A lower bound from overlapping impurity models for a C₂₄H₁₈ hydrocarbon with four hexagons in the Hubbard model

The molecule is C₂₄H₁₈, with the SMILES C(C1=CC=CC=C1)=C1C=CC2=CC(=CC3=CC=CC=C3)C=CC2=C1. Its 24 carbons, numbered in that order, have one π orbital each, and the 27 bonds are 1–2–…–7, 8–9–…–20, 21–22–23–24, 1–8, 2–7, 8–24, 11–23, 13–21 and 15–20. The Hamiltonian is H = −t Σ hᵢⱼ + U Σ nᵢ↑nᵢ↓, where hᵢⱼ = Σσ (c†ᵢσ cⱼσ + h.c.) hops along a bond. Here t = 1 and U = 1, so energies are in units of t.

We bound E₀, the lowest energy of this finite lattice model with 24 π electrons, by writing H as small impurity models plus free electrons.

Bounds are rounded outwards (lower ones down, upper ones up, after a tiny safety margin that can shift even round values). Gaps and their percentages come from the printed numbers.

The Hückel levels are ±2.394, ±2.189, ±2.100, ±1.816, ±1.468, ±1.343, ±1.159, ±1 (three times), ±0.674 and ±0.130, so 24 free electrons close a shell below a gap of 0.260. The best determinant found, which breaks spin symmetry with |n↑ − n↓| up to 0.12, gives −26.544 and a matrix-product state of bond dimension 320 gives E₀ ≤ −26.955. The difference, 0.411, serves as the correlation energy.

Let P be the spin-summed density matrix of free electrons at a temperature τ. For τ = 0.3, the best of seven tried for single atoms, the chemical potential is 0.00 and the occupations, each rounded from its full value, are over 1.99 (×4), 1.99, 1.98, 1.96, 1.93 (×3), 1.81, 1.21, 0.79, 0.19, 0.07 (×3), 0.04, 0.02, 0.01 and under 0.01 (×4). In P, atom i is tied to just one other orbital, its bath fᵢ ∝ Σ Pᵢⱼcⱼ over j ≠ i. Since n↑n↓ = 0.5(n − 1)² + 0.5(n − 1), we take from H, for each atom, the two-orbital piece 0.5(nᵢ − 1)² − vΣσ(c†ᵢσfᵢσ + h.c.), with fᵢ normalized. What remains has no interaction, and the lowest energies of all the parts add up to a lower bound, although the fᵢ overlap. A piece's lowest energy is 0.25 − √(0.0625 + 4v²). Below, fᵢ is row i of 100P, rounded and without its smallest entries, for the first of the equivalent atoms; v is tuned; and the slack is the piece's mean in the symmetry-averaged trial state less its bound.

atoms | fᵢ ∝ | v | energy ≥ | slack
1, 14 | 54c₈ + 53c₂ − 11c₁₀ − 8c₄ − 8c₆ − 8c₂₃ + 7c₁₂ − 3c₁₄ | 0.24 | −0.2913 | 0.089
2, 15 | 55c₃ + 55c₇ + 53c₁ − 23c₅ − 10c₂₄ − 9c₉ + 4c₁₁ | 0.69 | −1.1525 | 0.015
3, 7, 16, 20 | 67c₄ + 55c₂ − 27c₆ − 10c₈ + 3c₁₀ | 0.34 | −0.4745 | 0.044
4, 6, 17, 19 | 67c₃ + 63c₅ − 27c₇ − 8c₁ | 0.66 | −1.0935 | 0.010
5, 18 | 63c₄ + 63c₆ − 23c₂ + 6c₈ | 0.3 | −0.4001 | 0.046
8, 13 | 56c₂₄ + 54c₁ + 52c₉ − 16c₁₁ − 10c₃ − 10c₇ − 9c₂₂ + 6c₅ + 6c₁₃ | 0.53 | −0.8391 | 0.024
9, 21 | 70c₁₀ + 52c₈ − 19c₂₃ − 14c₁₂ + 10c₂₁ − 9c₂ | 0.37 | −0.5311 | 0.030
10, 22 | 70c₉ + 53c₁₁ − 24c₂₄ − 11c₁ − 9c₁₃ + 3c₃ + 3c₇ | 0.41 | −0.6073 | 0.026
11, 23 | 58c₁₂ + 53c₁₀ + 48c₂₃ − 19c₂₁ − 16c₈ − 8c₁₄ + 4c₂ | 0.46 | −0.7034 | 0.031
12, 24 | 58c₁₁ + 56c₁₃ − 24c₂₂ − 14c₉ − 10c₁₅ + 7c₁ − 3c₂₄ | 0.32 | −0.4371 | 0.056

The 24 pieces add up to at least −16.1958. H's one-body matrix less theirs has eigenvalues e = ±1.4800, ±1.1987, ±1.0606, ±0.8347, ±0.5025, ±0.4889, ±0.1929, ±0.1060, ±0.0053 (twice), ±0.0009 and ±0.00004, and the remainder is Σ e(n − 1) over those orbitals. With 24 electrons Σ e(n − 1) is at least −11.752, so E₀ ≥ −11.752 − 16.1958 = −27.9478. The 24 pieces' slacks add up to 0.850, which is 86% of the 0.9928 between this and the upper bound. The pieces take so much hopping that the gap at the Fermi level shrinks from 0.260 to almost nothing in the remainder.

With P unrounded, τ sets how far the baths reach. A piece can also be a bond with its baths (orthogonalized to it and each other), any one-body terms and tuned shares of U. Each bound is found and verified in about 0.2 s for atoms and 0.9 s for bonds, and gaps are shares of the correlation energy.

τ | neighbours' share of Σ Pᵢⱼ², i ≠ j | E₀ ≥ from 24 atoms | gap | E₀ ≥ from 27 bonds | gap
0.1 | 88% | −28.274 | 321% | −27.510 | 135%
0.2 | 89% | −27.982 | 250% | −27.457 | 122%
0.3 | 91% | −27.920 | 235% | −27.425 | 114%
0.5 | 95% | −28.088 | 276% | −27.432 | 116%
0.7 | 97% | −28.333 | 335% | −27.494 | 131%
1 | 99% | −28.588 | 397% | −27.576 | 151%
2 | 99.9% | −28.885 | 470% | −27.678 | 176%

Without baths, the bounds and gaps are −32.545 (1360%) for atoms, −31.058 (998%) for bonds, −29.296 (570%) for triples and −28.012 (257%) for connected sets of four. At best, −27.425 ≤ E₀ ≤ −26.955. At other U, the best of those temperatures give:

U | best determinant | E₀ ≤ | τ | E₀ ≥ from atoms | gap | τ | E₀ ≥ from bonds | gap
0.5 | −29.544 | −29.646 | 0.2 | −30.075 | 421% | 0.1 | −29.845 | 195%
2 | −20.720 | −22.199 | 0.5 | −24.276 | 140% | 0.7 | −23.081 | 60%
4 | −12.497 | −15.208 | 1 | −18.864 | 135% | 1 | −16.518 | 48%
8 | −6.613 | −8.579 | 2 | −12.198 | 184% | 2 | −9.706 | 57%